Casimir inequalities for a spin-½ Heisenberg strip with five sites, two squares and one pendant spin per cell

Each cell n ∈ ℤ has spins aₙ, bₙ, cₙ, dₙ and fₙ of length ½ (ħ = 1), and

H = Σₙ [4 (aₙ·cₙ + bₙ·dₙ + dₙ·bₙ₊₁) + 3 (aₙ·dₙ + dₙ·aₙ₊₁) + 8 (bₙ·fₙ + fₙ·bₙ₊₁)].

Bound the ground-state energy per cell, e, in exact rationals by adding angular momenta.

Bounds and percentage ranges are rounded outwards (lower ends down, upper ends up), but a fraction's decimal after ≈ is rounded to the nearest. The gap and percentages come from the printed bounds.

Averaged over n, let x = ⟨aₙ·cₙ⟩, y = ⟨aₙ·dₙ + dₙ·aₙ₊₁⟩/2, z = ⟨bₙ·dₙ + dₙ·bₙ₊₁⟩/2 and u = ⟨bₙ·fₙ + fₙ·bₙ₊₁⟩/2, so that e = 4x + 6y + 8z + 16u. A block here is two groups of spins, with one coupling inside each and one between them. The pairs in a group of total length A add up to [A(A + 1) − Σs(s + 1)]/2, and groups of lengths A ≥ B have a scalar product in [−B(A + 1), AB]. A block's lowest level, averaged over its images under the lattice's symmetries, is a linear inequality on the means, and a linear program combines these.

Single bonds give x ≥ −3/4, y ≥ −3/4, z ≥ −3/4 and u ≥ −3/4, so e ≥ −3 − 9/2 − 6 − 12 = −51/2 = −25.5.

Blocks of three spins:
- a₁·(c₁ + d₁) ≥ −½×(1 + 1), so x + y ≥ −1 (the last optimum had −3/2).
- d₁·(a₁ + a₂) ≥ −½×(1 + 1), so y ≥ −1/2 (was −3/4).
- d₁·(b₁ + b₂) ≥ −½×(1 + 1), so z ≥ −1/2 (was −3/4).
- f₁·(b₁ + b₂) ≥ −½×(1 + 1), so u ≥ −1/2 (was −3/4).
Then e = 4(x + y) + 2y + 8z + 16u ≥ −4 − 1 − 4 − 8 = −17. An optimal point is x = −1/2, y = −1/2, z = −1/2, u = −1/2.

Blocks of four spins:
- a₂·(d₁ + c₂ + d₂) ≥ −½×(3/2 + 1), so x + 2y ≥ −5/4 (was −3/2).
- b₂·(f₁ + d₂ + f₂) ≥ −½×(3/2 + 1), so z + 2u ≥ −5/4 (was −3/2).
Then e = 2(x + y) + 2(x + 2y) + 8(z + 2u) ≥ −2 − 5/2 − 10 = −29/2 = −14.5. An optimal point is x = −3/4, y = −1/4, z = −5/12, u = −5/12. Such blocks of five or six gain nothing in x, y, z and u alone.

All two-group blocks of up to six among seven consecutive spins (ordered a₁, b₁, c₁, d₁, f₁, a₂, …), with 21 unknowns, stay at −29/2.

From above, take products of blocks in which two groups at full length are coupled to their least total spin. The projection theorem gives the moments, and a bond between blocks has their product. Periods of 1 and 2 cells were searched.
- Single spins, repeated every cell: point a₁, b₁ up and c₁, d₁, f₁ down. Then x = −1/4, y = −1/4, z = −1/4 and u = −1/4, so e ≤ −17/2 = −8.5.
- Pairs, repeated every cell: couple a₁ with c₁ to a singlet, so that ⟨a₁·c₁⟩ = −3/4; point b₁ up and d₁, f₁ down. Then x = −3/4, y = 0, z = −1/4 and u = −1/4, so e ≤ −9.
- Up to five spins, repeated every two cells: couple c₁ + d₁ (spin 1) with a₁ to total spin ½, pointing up, so that, for example, ⟨a₁·c₁⟩ = −1/2, ⟨cᶻ₁⟩ = 1/3 and ⟨aᶻ₁⟩ = −1/6; couple f₁ + d₂ + f₂ (spin 3/2) with b₂ + b₃ (spin 1) to total spin ½, pointing up, so that, for example, ⟨f₁·b₂⟩ = −5/12, ⟨fᶻ₁⟩ = 5/18 and ⟨bᶻ₂⟩ = −1/6; couple a₂ with c₂ to a singlet, so that ⟨a₂·c₂⟩ = −3/4. Then x = (−1/2 − 3/4)/2 = −5/8, y = (2×0 − 5/108 − 1/2)/4 = −59/432, z = (−2×1/18 − 2×5/12)/4 = −17/72 and u = (−3×5/12 − 5/108)/4 = −35/108, so e ≤ −2245/216 ≈ −10.3935.

Numerically, locally translation-invariant density matrices on 11 spins certify e ≥ −13.091 (0.9 s for the best cluster tried), and a matrix-product state of bond dimension 32 certifies e ≤ −12.802 (1 s). The gap between the rational bounds −29/2 and −2245/216 is 4.11, about 32% of |e| ≈ 12.802. By the numerical bounds, the rational lower bound's own error is 34 to 42% of that gap.

The matrix-product state has x = −0.591, y = −0.273, z = −0.282 and u = −0.409 (uncertified). Its excess over −29/2 is the sum of each inequality's slack times its multiplier:

inequality | slack | multiplier | product
x + y ≥ −1 | 0.136 | 2 | 0.272
x + 2y ≥ −5/4 | 0.113 | 2 | 0.226
z + 2u ≥ −5/4 | 0.150 | 8 | 1.200

These products, from the rounded means, add up to 1.698.

With coupling J on the u bonds, e = 4x + 6y + 8z + 2Ju. Other blocks then matter too:
- b₂·(d₁ + f₁ + d₂) ≥ −½×(3/2 + 1), so 2z + u ≥ −5/4.
- b₂·(d₁ + f₁ + d₂ + f₂) ≥ −½×(2 + 1), so z + u ≥ −3/4.

J | optimal x, y, z, u | e ≥
0 to 4 | −3/4, −1/4, −1/2, −1/4 | −17/2 − (1/2)J
4 to 16 | −3/4, −1/4, −1/4, −1/2 | −13/2 − J